Barta bounds for the 1sσ level of ArH¹⁸⁺ at R = 0.3

An electron in ℝ³ has H = −½Δ − 18/r_A − 1/r_B in atomic units, with A and B fixed 0.3 apart. With ξ = (r_A+r_B)/0.3 and η = (r_B−r_A)/0.3, 1sσ is f(ξ)g(η), where f has no node and g has no node. We enclose its energy E without any integral.

Bounds are rounded outwards (lower ones down, upper ones up). Gaps come from the printed bounds.

The atomic ψ = exp(−18r_A) has Hψ/ψ = −162 − 1/r_B, which has no floor. With both cusps, exp(−18r_A − r_B) has Hψ/ψ = −325/2 − 18cos θ, where AB subtends θ at the electron, so −361/2 ≤ E ≤ −289/2.

For E = −(200/9)p², 2r_Ar_B(H−E) acts on fg as the sum of
X = −(ξ²−1)∂² − 2ξ∂ + p²(ξ²−1) − 5.7ξ and Y = −(1−η²)∂² + 2η∂ + p²(1−η²) − 5.1η.
X's lowest eigenvalue α and Y's lowest β grow with p and cancel at 1sσ, so α + β ≥ 0 at some p proves E ≥ −(200/9)p². By Barta's inequality they lie within the ranges of Xf/f and Yg/g for positive trial functions.

From below, take p = 2.75, t = (ξ−1)/(ξ+1) in [0,1), and f = (ξ+1)^(0.04) e^(−2.75ξ). Then Xf/f has the term (5.5×1.04 − 5.7)ξ ≥ 0.02, and the rest is −0.26 − 0.0016t, which runs from −0.2600 at t = 0 to −0.2616 at 1. Adding the ξ term's 0.02, α ≥ −0.242.
Put g = exp(∫v dη) with v = 2.56 + 0.15η. Then Yg/g = 7.5625 − 5.1η − 7.5625η² − (1−η²)(6.7036 + 0.768η + 0.0225η²) + 2η(2.56 + 0.15η)
= 0.8589 − 0.748η − 0.5814η² + 0.768η³ + 0.0225η⁴,
whose turning and end values are 0.2800 at η = −1, 1.0176 at −0.37, 0.2864 at 0.86 and 0.3200 at 1. So β ≥ 0.280, α + β ≥ 0.038, and E ≥ −(200/9)(2.75)² ≥ −168.1. Here and below, coefficients are shown rounded, but each step and value uses the exact ones.

From above, take p = 2.72, and f = (ξ+1)^(0.04) e^(−2.72ξ). Then Xf/f has the term (5.44×1.04 − 5.7)ξ ≤ −0.0424, and the rest is −0.2576 − 0.0016t, which runs from −0.2576 at t = 0 to −0.2592 at 1. Adding the ξ term's −0.0424, α ≤ −0.300.
Put g = exp(∫v dη) with v = 2.67 + 0.02η. Then Yg/g = 7.3984 − 5.1η − 7.3984η² − (1−η²)(7.1489 + 0.1068η + 0.0004η²) + 2η(2.67 + 0.02η)
= 0.2495 + 0.1332η − 0.2099η² + 0.1068η³ + 0.0004η⁴,
whose turning and end values are −0.2000 at η = −1, 0.2771 at 0.54, 0.2765 at 0.76 and 0.2800 at 1. So β ≤ 0.280, α + β ≤ −0.02, and E ≤ −(200/9)(2.72)² ≤ −164.40.

At p = 2.75, β's floor 0.280 becomes −4.80 without the coefficient 2.56 and −0.02 without the coefficient 0.15. Without (ξ+1)^(0.04), Xf/f would fall like −0.2ξ and give no bound.

Tuning p and the polynomials in the two exponents, of the listed degrees in t and η, gives these bounds on E. It starts from a fit to the finite-difference results below. The slack is how far the floors lie under α and β at the true p.
degrees | lower | upper | gap/(−E) | slack under α, β | time
0, 0 | −620 | −26 | 359% | 0.002, 5 | 3 ms
0, 1 | −181 | −165 | 9.7% | 0.002, 0.3 | 20 ms
1, 2 | −166.5 | −165.2 | 0.79% | 1×10⁻⁵, 0.04 | 50 ms
1, 3 | −165.51 | −165.32 | 0.11% | 1×10⁻⁵, 0.006 | 50 ms
2, 4 | −165.364 | −165.333 | 0.019% | <10⁻⁶, 0.0009 | 70 ms
3, 6 | −165.3374 | −165.3352 | 0.0013% | <10⁻⁶, 5×10⁻⁵ | 0.1 s
4, 8 | −165.33602 | −165.33584 | 0.00011% | <10⁻⁶, 3×10⁻⁶ | 0.2 s

Finite differences, uncertified, give E ≈ −165.336 and α = −β ≈ −0.2897. At degree 2, the best Yg/g touches its floor at −1.00 (weight 0.07) and 0.84 (weight 0.93), the weights being the Lagrange multipliers of the search for the highest floor. As a distribution these have ⟨η⟩ = 0.71 and ⟨η²⟩ = 0.73, against the true 0.81 and 0.70.